The ground-state spin of Ni₈ as a pair of butterflies linked at the wing tips

All 8 sites are Ni²⁺ (s = 1). H = Σ J Sᵢ·Sⱼ over 12 bonds (model values, cm⁻¹):
J = 12 on 1–2, 1–3, 1–4, 2–3, 2–4, 3–7, 4–8, 5–6, 5–7, 5–8, 6–7, 6–8
Without diagonalizing, which total spin from 0 to 8 has the least energy E(S)? M is the total Sᶻ.

Bounds are rounded outwards (lower ones down, upper ones up). Differences and the percentage come from the printed bounds.

Lieb–Mattis fails on the loop 1–2–3–1, with its 3 antiferromagnetic bonds. A best collinear state turns 3, 4, 5, 6 down and frustrates 1–2, 5–6, for an energy −144 + 2×24 = −96 and |M| = 0.

S(A) sums the spins on the sites A, and a ⊗ b → c gives the sizes of two spins and of their sum. In a coupled state Sᵢ acts as gᵢS(A) (projection theorem), with g = 1 at first. Joining A to B adds the energy K times the product S(A)·S(B), where K = Σ J gᵢgⱼ over the bonds between them:
  Align S(1,2,7) to 3: g = 1/3, inner bonds 12×1 = 12.
  Align S(4,5,6) to 3: g = 1/3, inner bonds 12×1 = 12.
  S(1,2,7) with S₃, 3 ⊗ 1 → 2: product (6 − 12 − 2)/2 = −4, K = 3×12×(1/3) = 12, energy −48; g scales by (12 − 4)/6 = 4/3 and −1/3.
  S(4,5,6) with S₈, 3 ⊗ 1 → 2: product (6 − 12 − 2)/2 = −4, K = 3×12×(1/3) = 12, energy −48; g scales by (12 − 4)/6 = 4/3 and −1/3.
  S(1,2,3,7) with S(4,5,6,8), 2 ⊗ 2 → 0: product (0 − 6 − 6)/2 = −6, K = 4×12×(4/9)×(4/9) = 256/27, energy −512/9.
So min E ≤ 2×12 − 2×48 − 512/9 = −1160/9, with S = 0. A matrix-product state certifies E(0) ≤ −135.44. Any sector with a lower bound above that is out.

Split H − 36M into solvable pieces, whose minima add up to a lower bound. M′ is a piece's own M:
  12 S₃·S₇ − 12M′ is least at 1 ⊗ 1 → 0: 12×(−2) − 12×0 = −24; likewise S₄·S₈
  3 S(1,2,3)² − 12M′ is least at spin 1: 3×2 − 12×1 = −6; likewise S(1,2,4)², S(5,6,7)² and S(5,6,8)²
  6 S(1,2)·S(3,4) − 12M′ is least at 2 ⊗ 2 → 1: 6×(−5) − 12×1 = −42; likewise S(5,6)·S(7,8)
Bonds in several pieces get their full J: 2×6 = 12 on 1–2, 1–3 (and bonds equivalent by symmetry). The pieces' fields total 3×12 = 36 on every site. Subtract the squares' s(s+1) terms, 72. The sum is −2×24 − 4×6 − 2×42 − 72 = −228, so at M = S, E(S) ≥ −228 + 36S. That reaches −135.44 at S ≈ 2.57, and excludes S ≥ 3.

A moment bound minimizes ⟨H⟩ requiring only ⟨O†O⟩ ≥ 0 for spin polynomials O of a given degree (at degree 3, scalars and vectors on connected sites), and that S² acts as S(S+1) in the moments used. Optimality adds two facts about a sector's lowest state: ⟨[H, Sᵢ·Sⱼ×Sₖ]⟩ = 0, and ⟨[O, [H, O]]⟩ ≥ 0 for O = Σ c Sᵢ·Sⱼ. Certified bounds on E(S) (costs are for S = 0), with a dash where one wasn't run:
S | multiplets | degree 1 (7 moments, <0.1 s) ≥ | degree 2 (67, <0.1 s) ≥ | + optimality (67, 0.1 s) ≥ | + degree 3 (208, 0.3 s) ≥ | trial ≤
0 | 91 | −192.01 | −137.13 | −136.85 | −135.49 | −135.44
1 | 232 | −185.91 | −130.88 | −130.69 | −129.73 | −129.13
2 | 280 | −173.24 | −117.57 | – | – | –
The spins not listed are already excluded.

Degree 1 removes none; degree 2 removes S = 1 and 2. E(0) is enclosed to 0.05 cm⁻¹ (0.037% of 135.44). So the ground state has S = 0, as the collinear state suggests. The lowest level of another spin lies between −129.73 + 135.44 = 5.71 and −129.13 + 135.49 = 6.36 cm⁻¹ higher.

Uncertified, symmetrized ⟨Sᵢ·Sⱼ⟩ at S = 0 in the last relaxation (trial state in brackets), for one bond of each symmetry class: 1.00 (1.00) on 1–2, −1.39 (−1.39) on 1–3, −1.06 (−1.07) on 3–7.